Ground state of a quantum tree with two Dirichlet ends

The wires are CF, DE, DG, EH, EO of length 1; AB, BD, GI, GJ of length 2; BC, CO of length 3. On each, the Hamiltonian is −d²/dx². At an end marked O, ψ = 0. At the vertices A to J, ψ is continuous and its outgoing slopes add up to zero. Bound the lowest level λ₁.

Bounds are rounded outwards (lower ones down, upper ones up), and the tabulated energies are rounded up. Gaps come from the printed bounds.

The total length is 19, and cutting AB, CF, DG, EH, GI or GJ would isolate a part from O, so rearrangement onto an interval with one free end gives λ₁ ≥ π²/1444 ≥ 0.00683.

The torsion function w solves −w″ = 1. Its vertex values, named after the vertices, obey Σ(own − neighbour's)/ℓ = Σℓ/2, summed over a vertex's wires, of lengths ℓ:

A − B = 2
−3A + 8B − 2C − 3D = 21
−2B + 10C − 6F = 21
−B + 5D − 2E − 2G = 4
−2D + 6E − 2H = 3
−2C + 2F = 1
−2D + 4G − I − J = 5
−2E + 2H = 1
−G + I = 2
−G + J = 2

So (A, B, C, D, E, F, G, H, I, J) = (266, 246, 183, 198, 109, 188, 243, 114, 263, 263)/10.

wire | ℓ | w, with x from the first end | maximum | ∫w | ∫w²
AB | 2 | 133/5 − x²/2 | 133/5 at A | 778/15 | 1345.8
BC | 3 | 123/5 − 3x/5 − x²/2 | 123/5 at B | 333/5 | 1488.8
BD | 2 | 123/5 − 7x/5 − x²/2 | 123/5 at B | 676/15 | 1019.4
CF | 1 | 183/10 + x − x²/2 | 94/5 at F | 559/30 | 347.2
DE | 1 | 99/5 − 42x/5 − x²/2 | 99/5 at D | 463/30 | 244.8
DG | 1 | 99/5 + 5x − x²/2 | 243/10 at G | 332/15 | 491.6
EH | 1 | 109/10 + x − x²/2 | 57/5 at H | 337/30 | 126.2
GI | 2 | 243/10 + 2x − x²/2 | 263/10 at I | 769/15 | 1314.8
GJ | 2 | 243/10 + 2x − x²/2 | 263/10 at J | 769/15 | 1314.8
CO | 3 | 183/10 − 23x/5 − x²/2 | 183/10 at C | 297/10 | 378.1
EO | 1 | 109/10 − 52x/5 − x²/2 | 109/10 at E | 83/15 | 40.5

For a positive function, the least value of −w″/w is a lower bound (Barta), so λ₁ ≥ 1/max w ≥ 0.03759. As a trial state, w gives λ₁ ≤ ∫w/∫w² ≈ 368.7/8112, at most 0.04546.

A bound on λ₂ comes from the trace of the Green function. Between vertices it is the inverse R of the conductance matrix, and 10R has the lower triangle

A: 44
B: 24 24
C: 12 12 21
D: 12 12 6 16
E: 6 6 3 8 9
F: 12 12 21 6 3 31
G: 12 12 6 16 8 6 26
H: 6 6 3 8 9 3 8 19
I: 12 12 6 16 8 6 26 8 46
J: 12 12 6 16 8 6 26 8 26 46

Setting ψ = 0 at all vertices lowers no level, and reduces Σ1/λₙ by T = Σℓ(Rᵤᵤ + Rᵤᵥ + Rᵥᵥ)/3 = (184 + 171 + 104 + 73 + 33 + 58 + 37 + 196 + 196 + 63 + 9)/30 = 562/15. It leaves the lowest levels π²/9 and π²/9. So 1/λ₁ ≤ T + 9/π², or λ₁ ≥ 0.02605, and 1/λ₂ ≤ T + 18/π² − 1/0.04546, or λ₂ ≥ 0.0578.

With more digits, the energy of w is 368.733/8112.05 ≈ 0.045455, and its variance is 19/8112.05 − 0.045455² ≈ 0.000276. Temple's bound is 0.045455 − 0.000276/(0.0578 − 0.045455), so λ₁ ≥ 0.02309, no better than Barta's 0.03759. Each further step solves −v″ = w and replaces w by v. The table gives its energy and variance, and Temple's bound both with λ₂ ≥ 0.0578 and with λ₂ ≥ 0.122, which an exact count of levels proves.

step | upper | variance | lower, with 0.0578 | with 0.122 | smaller gap/upper | time so far
1 | 0.045455 | 0.000276 | 0.02309 | 0.04184 | 8.0% | <1 ms
2 | 0.0450123 | 2.72×10⁻⁶ | 0.044799 | 0.044976 | 0.081% | 2 ms
3 | 0.04499179 | 2.23×10⁻⁷ | 0.0449743 | 0.0449888 | 0.0066% | 4 ms
4 | 0.04498945 | 2.78×10⁻⁸ | 0.04498727 | 0.04498908 | 0.00082% | 5 ms